Building a superpotential for a Coulomb-plus-square-root potential for bottomonium, one function at a time

In the continuum in three dimensions, H = −0.2∇² + V(r), in GeV and GeV⁻¹, for two quarks of mass 5, with V(r) = −0.35/r + 0.7√r. Bound the lowest level E with ℓ = 2 and with ℓ = 4 by factorizing H. Errors are relative to the kinetic energy.

Bounds are rounded outwards (lower ones down, upper ones up). Errors come from the printed numbers, unless stated otherwise; those marked "under" are worst cases, rounded up.

For ℓ = 2 and any φ(r), let A = d/dr − 3/r + φ. On reduced radial functions H = 0.2A†A + L, where L = V + 0.2(φ′ + 6φ/r − φ²), so E ≥ inf L (Barta), as A†A ≥ 0. If the solution of Au = 0 has a finite norm and energy, it gives the upper bound ⟨L⟩. Maximizing inf L is a convex problem. Of 28 candidate terms, each step adds the one that does best and can be rounded and proved in interval arithmetic, with near ties going to the shorter formula. A few of the others, picked by rank, are compared with it, using unrounded and uncertified optima. The tables give each step's bounds, L at a few radii, and the time to round and prove the lower bound. Errors are measured from the middle of the node count's interval.

1. Alone, a constant leaves an error of 15%. Using 1/(10 + r) instead would make it 1.4 times as large, and using e^(−0.1r) instead would make it 1.5 times as large. With φ = 1.3, L = 1.21/r − 0.338 + 0.7√r ≥ 1.249, tightest at r ≈ 2.3. Here u = r³ exp(−1.3r).
2. Adding 1/(5 + r) removes 99% of the error. That gain would be 99% as large with r e^(−0.1r), 95% with r/(100 + r²) and under 1% with 1/r. With φ = 3.19 − 14.044/(5 + r), L = 3.478/r − 2.03522 + 0.7√r − 16.8528/(r(5 + r)) + 17.920144/(5 + r) − 36.6379872/(5 + r)² ≥ 1.30184, tightest at r ≈ 2.8. Here u = r³ (5 + r)^(14.044) exp(−3.19r).
3. Adding r e^(−0.04r²) removes 73% of the error. That gain would be 92% as large with r/(25 + r²), 51% with 1/(10 + r) and 1.9% with r^(1/4). With φ = 3.34 − 14.77/(5 + r) − 0.02621r e^(−0.04r²), L = 3.658/r − 2.23112 + 0.7√r − 0.036694e^(−0.04r²) + 0.03501656r e^(−0.04r²) + 0.00041936r²e^(−0.04r²) − 17.724/(r(5 + r)) + 19.73272/(5 + r) − 0.00013739282r²e^(−0.08r²) − 0.15484868r e^(−0.04r²)/(5 + r) − 40.67658/(5 + r)² ≥ 1.30237, tightest at r ≈ 1.8 and 3.2.
4. Adding e^(−2r) removes 88% of the error. That gain would be 88% as large with 1/(0.5 + r). With φ = 3.358 − 14.844/(5 + r) − 0.03044r e^(−0.04r²) − 0.064e^(−2r), φ′ = 14.844/(5 + r)² + 0.0012176(2r² − 25)e^(−0.04r²) + 0.128e^(−2r) and L ≥ 1.30254, tightest at r ≈ 2.5.
5. Adding r e^(−0.25r²) removes 77% of the error. That gain would be 90% as large with r e^(−2r). With φ = 3.3552 − 14.801/(5 + r) − 0.031338r e^(−0.04r²) − 0.0828e^(−2r) − 0.002102r e^(−0.25r²), φ′ = 14.801/(5 + r)² + 0.00125352(2r² − 25)e^(−0.04r²) + 0.1656e^(−2r) + 0.001051(r² − 2)e^(−0.25r²) and L ≥ 1.3025577, tightest at r ≈ 2.6 and 3.9.

A validated node count gives 1.302562840 < E < 1.302562841, with a kinetic energy near 0.352.
step | lower | error | upper | error | L(0.9) | L(1.7) | L(2.5) | L(3.4) | L(5) | time
1 | 1.249 | 15% | 1.315 | 3.5% | 1.671 | 1.286 | 1.253 | 1.309 | 1.469 | 9 ms
2 | 1.30184 | 0.21% | 1.3025721 | 0.0026% | 1.30432 | 1.30221 | 1.30197 | 1.30248 | 1.3142 | 50 ms
3 | 1.30237 | 0.055% | 1.30256360 | 0.00022% | 1.30789 | 1.30238 | 1.30241 | 1.30238 | 1.30357 | 0.1 s
4 | 1.30254 | 0.0065% | 1.302562856 | 4.4×10⁻⁶% | 1.302889 | 1.302559 | 1.302541 | 1.302564 | 1.302664 | 0.3 s
5 | 1.3025577 | 0.0015% | 1.3025628498 | 2.6×10⁻⁶% | 1.3025602 | 1.3025583 | 1.3025578 | 1.3025595 | 1.302738 | 0.4 s

Refitting without one term multiplies the final unrounded error by 2300 (a constant), 1700 (1/(5 + r)), 100 (r e^(−0.04r²)), 16 (e^(−2r)) and 4.3 (r e^(−0.25r²)). At step 3 the dual optimum (uncertified), the lowest-energy distribution that these terms can't rule out, puts probabilities 0.522 and 0.478 at r ≈ 1.76 and 3.42. Its ⟨r⟩ ≈ 2.55 and ⟨V⟩ ≈ 0.951 compare with the true 2.55 and 0.950.

For ℓ = 4, L = V + 0.2(φ′ + 10φ/r − φ²).

1. Alone, a constant leaves an error of 10%. Using 1/(10 + r) instead would make it 1.5 times as large, and using e^(−0.1r) instead would make it 1.7 times as large. With φ = 1.4, L = 2.45/r − 0.392 + 0.7√r ≥ 1.616, tightest at r ≈ 3.7. Here u = r⁵ exp(−1.4r).
2. Adding 1/(10 + r) removes 99% of the error. That gain would be 99% as large with e^(−0.2r). With φ = 4.01 − 36.166/(10 + r), L = 7.67/r − 3.21602 + 0.7√r − 72.332/(r(10 + r)) + 58.010264/(10 + r) − 254.3627112/(10 + r)² ≥ 1.6555, tightest at r ≈ 3.3 and 5.9. Here u = r⁵ (10 + r)^(36.166) exp(−4.01r).
3. Adding r e^(−0.5r) removes 95% of the error. That gain would be 93% as large with e^(−r). With φ = 4.184 − 39.526/(10 + r) + 0.11822r e^(−0.5r), L = 8.018/r − 3.5011712 + 0.7√r − 79.052/(r(10 + r)) + 66.1507136/(10 + r) + 0.260084e^(−0.5r) − 0.209674992r e^(−0.5r) − 304.5557352/(10 + r)² + 1.869105488r e^(−0.5r)/(10 + r) − 0.00279519368r²e^(−r) ≥ 1.656016, tightest at r ≈ 1.8, 3.6 and 6.8.

A validated node count gives 1.656043196 < E < 1.656043197, with a kinetic energy near 0.389.
step | lower | error | upper | error | L(2) | L(2.9) | L(3.8) | L(4.8) | L(7) | time
1 | 1.616 | 10% | 1.6658 | 2.5% | 1.823 | 1.645 | 1.617 | 1.652 | 1.810 | 10 ms
2 | 1.6555 | 0.14% | 1.6560495 | 0.0016% | 1.66288 | 1.65576 | 1.65561 | 1.65568 | 1.65611 | 50 ms
3 | 1.656016 | 0.0070% | 1.6560431978 | under 5×10⁻⁷% | 1.656031 | 1.656044 | 1.656020 | 1.656073 | 1.656022 | 0.2 s

At step 3 the dual optimum (uncertified), the lowest-energy distribution that these terms can't rule out, puts probabilities 0.04, 0.84 and 0.12 at r ≈ 1.85, 3.54 and 6.79. Its ⟨r⟩ ≈ 3.86 and ⟨V⟩ ≈ 1.27 compare with the true 3.85 and 1.27.

These factorizations alone put the excitation energy between 0.353453 and 0.353486.